Sturmian bounds for H₆⁵⁺ as a piece of the triangular lattice

Nuclei 1–6, each of charge 1, are fixed in the xy plane at (0,1), (2,1), (3,0), (3,2), (4,3) and (6,3), with x in units of 0.3 and y in units of 0.3√3. An electron in ℝ³, at distances r₁, …, r₆ from them, has H = −½Δ − 1/r₁ − … − 1/r₆ in atomic units. We enclose its ground energy E.

Bounds are rounded outwards (lower ones down, upper ones up), and the ratios Mv/v up for E's lower bound and down for its upper one. Gaps and percentages of −E come from the printed bounds.

The point group is Cs, and no two sites are equivalent. The table gives the distances Rᵢⱼ, the potential of the other charges Zⱼ, and ⟨H⟩ (rounded up) in each nucleus's own 1s orbital. Distances, overlaps and matrices are shown rounded, but used unrounded.
site | to 1 | to 2 | to 3 | to 4 | to 5 | to 6 | Σ Zⱼ/Rᵢⱼ | 1s energy
1 | 0 | 0.6 | 1.04 | 1.04 | 1.59 | 2.08 | 4.70 | −3.81
2 | 0.6 | 0 | 0.6 | 0.6 | 1.2 | 1.59 | 6.46 | −4.31
3 | 1.04 | 0.6 | 0 | 1.04 | 1.59 | 1.8 | 4.78 | −3.87
4 | 1.04 | 0.6 | 1.04 | 0 | 0.6 | 1.04 | 6.22 | −4.37
5 | 1.59 | 1.2 | 1.59 | 0.6 | 0 | 0.6 | 5.43 | −4.01
6 | 2.08 | 1.59 | 1.8 | 1.04 | 0.6 | 0 | 4.30 | −3.61
Site 4 gives E ≤ −4.37, and merging all 6 units of charge gives E ≥ −18.

In the inner product of −½Δ + k²/2, k/rᵢ = Σₙ Pᵢₙ/n, where Pᵢₙ projects on the n² Sturmians of shell n about site i (hydrogen orbitals, all with exponent k). So H ≥ −k²/2 exactly when K = Σ ZᵢPᵢₙ/n is at most k (Birman–Schwinger). Past shell N, replacing 1/n by 1/(N+1) raises K and gives a lower bound on E, while replacing it by 0 gives an upper bound. As Σₙ Pᵢₙ = 1, either leaves a finite matrix.

For N = 1, K ≤ 3 + ½Σ ZᵢPᵢ₁, and that sum's nonzero eigenvalues are those of Mᵢⱼ = S(Rᵢⱼ)Zⱼ, with the overlap S(R) = (1+kR)e^(−kR). For a positive v, the top one lies between the least and greatest (Mv)ᵢ/vᵢ (Collatz–Wielandt). At k = 3.9, S(0.6) = 0.322, S(1.04) = 0.088, S(1.2) = 0.053, S(1.59) = 0.015, S(1.8) = 0.0072 and S(2.08) = 0.0027. Here are M and a v:
M | 1 | 2 | 3 | 4 | 5 | 6 | v | Mv/v
1 | 1 | 0.322 | 0.088 | 0.088 | 0.015 | 0.003 | 5 | 1.742
2 | 0.322 | 1 | 0.322 | 0.322 | 0.053 | 0.015 | 8 | 1.723
3 | 0.088 | 0.322 | 1 | 0.088 | 0.015 | 0.007 | 5 | 1.745
4 | 0.088 | 0.322 | 0.088 | 1 | 0.322 | 0.088 | 7 | 1.761
5 | 0.015 | 0.053 | 0.015 | 0.322 | 1 | 0.322 | 5 | 1.758
6 | 0.003 | 0.015 | 0.007 | 0.088 | 0.322 | 1 | 3 | 1.797
So K ≤ 3 + 1.797/2 ≤ 3.9, and E ≥ −7.605.
For the upper bound, K ≥ Σ ZᵢPᵢ₁. At k = 2.5, S(0.6) = 0.558, S(1.04) = 0.268, S(1.2) = 0.199, S(1.59) = 0.094, S(1.8) = 0.061 and S(2.08) = 0.034. Here are M and a v:
M | 1 | 2 | 3 | 4 | 5 | 6 | v | Mv/v
1 | 1 | 0.558 | 0.268 | 0.268 | 0.094 | 0.034 | 9 | 2.591
2 | 0.558 | 1 | 0.558 | 0.558 | 0.199 | 0.094 | 13 | 2.533
3 | 0.268 | 0.558 | 1 | 0.268 | 0.094 | 0.061 | 9 | 2.612
4 | 0.268 | 0.558 | 0.268 | 1 | 0.558 | 0.268 | 13 | 2.501
5 | 0.094 | 0.199 | 0.094 | 0.558 | 1 | 0.558 | 10 | 2.543
6 | 0.034 | 0.094 | 0.061 | 0.268 | 0.558 | 1 | 7 | 2.591
So K reaches 2.501 ≥ 2.5, and E ≤ −3.125.

More shells, with k tuned, give these bounds in interval arithmetic. Only functions invariant under Cs are needed, as the ground state is positive.
N | functions | tail 6/(N+1) | lower | upper | gap/(−E) | time
1 | 6 | 3 | −7.52 | −3.19 | 74% | 20 ms
2 | 24 | 2 | −6.17 | −4.70 | 25% | 20 ms
3 | 60 | 3/2 | −5.95 | −5.51 | 7.5% | 20 ms
4 | 120 | 6/5 | −5.90 | −5.75 | 2.6% | 30 ms
6 | 336 | 6/7 | −5.872 | −5.841 | 0.53% | 0.1 s
8 | 720 | 2/3 | −5.867 | −5.855 | 0.20% | 0.4 s
11 | 1716 | 1/2 | −5.8649 | −5.8604 | 0.077% | 2.8 s
From N = 6 to 11 the gap falls like N^−3.2. The upper bound passes site 4's −4.37 by N = 2. An uncertified Ritz calculation in 294 Gaussians gives −5.8630.

A cut only misprices the weight beyond it. Here, uncertified, are the N = 11 trial state's weights ⟨Pᵢₙ⟩ in percent, the Gaussians' ⟨1/rᵢ⟩ = −∂E/∂Zᵢ, and the same derivative of the N = 2 lower bound.
site | n=1 | 2 | 3 | 4 | 5 | n>5 | ⟨1/rᵢ⟩ | at N=2
1 | 18.4 | 39.1 | 29.5 | 8.1 | 2.4 | 2.5 | 1.17 | 1.35
2 | 54.9 | 33.0 | 8.3 | 2.4 | 0.7 | 0.7 | 1.74 | 1.94
3 | 19.9 | 40.5 | 28.2 | 6.9 | 2.2 | 2.3 | 1.20 | 1.37
4 | 55.1 | 33.8 | 9.5 | 0.6 | 0.4 | 0.6 | 1.74 | 1.83
5 | 22.3 | 34.3 | 27.1 | 10.8 | 2.7 | 2.8 | 1.20 | 1.34
6 | 7.1 | 22.1 | 32.1 | 22.8 | 8.7 | 7.2 | 0.862 | 1.06
So ⟨−½Δ⟩ ≈ −5.863 + 1.17 + 1.74 + 1.20 + 1.74 + 1.20 + 0.862 ≈ 2.0. Cutting only some sites from 8 shells to 2 drops the lower bound from −5.867 to −5.985 for {6} (2.0% of −E), −5.915 for {5} (0.82%), −5.907 for {1} (0.68%), −5.902 for {3} (0.60%), −5.879 for {2} (0.20%) and −5.874 for {4} (0.12%).

Taking one nucleus away, with the others fixed, releases its repulsion less the rise in E:
removed | N | new E | repulsion lost | net energy released
1 | 12 | [−4.8393, −4.8364] | [4.7022, 4.7023] | [3.6737, 3.6812]
2 | 10 | [−4.4185, −4.4131] | [6.4632, 6.4633] | [5.011, 5.022]
3 | 12 | [−4.8067, −4.8037] | [4.7766, 4.7767] | [3.7154, 3.7230]
4 | 10 | [−4.3341, −4.3282] | [6.2200, 6.2201] | [4.683, 4.694]
5 | 10 | [−4.8332, −4.8278] | [5.4265, 5.4266] | [4.389, 4.400]
6 | 12 | [−5.0848, −5.0822] | [4.2955, 4.2956] | [3.5128, 3.5200]
Losing nucleus 2 provably releases most among these.